10 repelling beads joined by 13 springs

Classical beads a to j move in a plane. Each of the springs ab, bc, bf, cd, ch, ci, de, df, fg, fj, gh, gj, hi has the energy r²/2, and each of the 45 pairs of beads adds 1/r, r being their distance. Springs can cross. Enclose the lowest energy E₀.

Bounds are rounded outwards (lower ones down, upper ones up), the best c down, and energies in other dimensions up. Unless stated otherwise, gaps come from the printed bounds.

For any w > 0, 1/r ≥ m(w) − wr²/2 with m = (3/2)w^(1/3), and equality at w = 1/r³. Giving each pair a weight w leaves Σ m(w) plus a quadratic form in the positions, with the matrix Ω = L − L(w), where L is the springs' graph Laplacian and L(w) that of the weights. So Ω ⪰ 0 proves E₀ ≥ Σ m(w).

Equal weights. The degrees are 1, 3, 4, 3, 1, 4, 3, 3, 2, 2, and det(λ − L) = λ(λ − 1)(λ − 3)(λ − 4)(λ − 5)(λ² − 4λ + 2)(λ³ − 9λ² + 20λ − 10). Its lowest nonzero root, 0.58579, must cover the eigenvalue 10w of L(w), so w = 0.05857 (rounded down) and E₀ ≥ 26.21.

Paths. There are 13, 18, 13, 1 pairs at graph distances D = 1, 2, 3, 4. Try w = c/D³. By Cauchy–Schwarz a pair's r² is at most D times the sum of r² along a shortest path, so it loads each spring there by c/D², shared equally among such paths. The loads, divided by c, are
bc bf cd df: 1 + 4/4 + (11/3)/9 + (1/2)/16 = 2.4387
gh: 1 + 4/4 + (5/3)/9 = 2.1852
ab de: 1 + 2/4 + 5/9 + 1/16 = 2.1181
ch fg: 1 + 3/4 + (7/3)/9 = 2.0093
ci fj: 1 + 2/4 + (8/3)/9 = 1.7963
gj hi: 1 + 1/4 + (4/3)/9 = 1.3981
Loads up to 1 keep Ω ⪰ 0, so c ≈ 0.4101. The unrounded c gives m ≈ 1.1144, 0.5572, 0.3715, 0.2786 and E₀ ≥ 29.62. Testing Ω directly allows c = 0.5169, for 32.00.

Free weights. E is convex in the Gram matrix of the beads, so its minimum in 9 dimensions is easy to find, and its unrounded distances give the best w, here rounded down.
pairs | D | r | w | m | r in 2D
ab de | 1 | 1.308 | 0.446 | 1.1460 | 1.33
bc bf cd df | 1 | 1.444 | 0.332 | 1.0387 | 1.07–1.81
ch fg | 1 | 1.233 | 0.532 | 1.2154 | 1.25
ci fj | 1 | 1.239 | 0.526 | 1.2108 | 1.28
gh | 1 | 1.377 | 0.382 | 1.0884 | 1.29
gj hi | 1 | 1.098 | 0.755 | 1.3659 | 1.06
ac af ce ef | 2 | 2.620 | 0.0556 | 0.5725 | 2.25–3.12
bd | 2 | 1.872 | 0.152 | 0.8005 | 1.41
bg bh dg dh | 2 | 2.253 | 0.0874 | 0.6657 | 2.32–2.68
bi bj di dj | 2 | 2.517 | 0.0627 | 0.5959 | 2.20–3.08
cf | 2 | 1.685 | 0.208 | 0.8887 | 1.50
cg fh | 2 | 1.960 | 0.132 | 0.7637 | 1.87
gi hj | 2 | 2.442 | 0.0686 | 0.6140 | 2.32
ad be | 3 | 3.020 | 0.0362 | 0.4962 | 2.48
ag ah eg eh | 3 | 3.433 | 0.0247 | 0.4368 | 3.47–4.00
ai aj ei ej | 3 | 3.533 | 0.0226 | 0.4241 | 3.02–4.40
cj fi | 3 | 2.712 | 0.0501 | 0.5530 | 2.57
ij | 3 | 3.454 | 0.0242 | 0.4339 | 3.30
ae | 4 | 3.959 | 0.0161 | 0.3788 | 3.10
Ω has the diagonal 0.296, 1.402, 1.777, 1.402, 0.296, 1.777, 0.906, 0.906, 0.406, 0.406, and exact elimination finds only the positive pivots 0.296, 0.364, 0.894, 1.14, 0.002, 0.07, 0.666, 0.07, 0.001. So E₀ ≥ 33.25. Weights of 14 digits (<0.01 s) give 33.27, and with the best of 150 descents in 2D,
33.27 ≤ E₀ ≤ 34.06.

Relative to the upper bound, the gap is 23% with equal weights, 13% with paths, 6.0% with the best c and 2.3% with free weights. The relaxed optimum spans 3 dimensions (numerically), with Σx² = 9.96, 9.59, 8.33 along its principal axes. The trial has Σx² = 15.5, 13.2. Of the gap, from unrounded values, 11.1% is the quadratic form Ω, and the tangents lose 88.9%, led by the rows of bc (36.1%), bi (9.3%) and ai (8.1%). The best energies found in 1D (43.05) and in 3D (33.28) obey the same bound.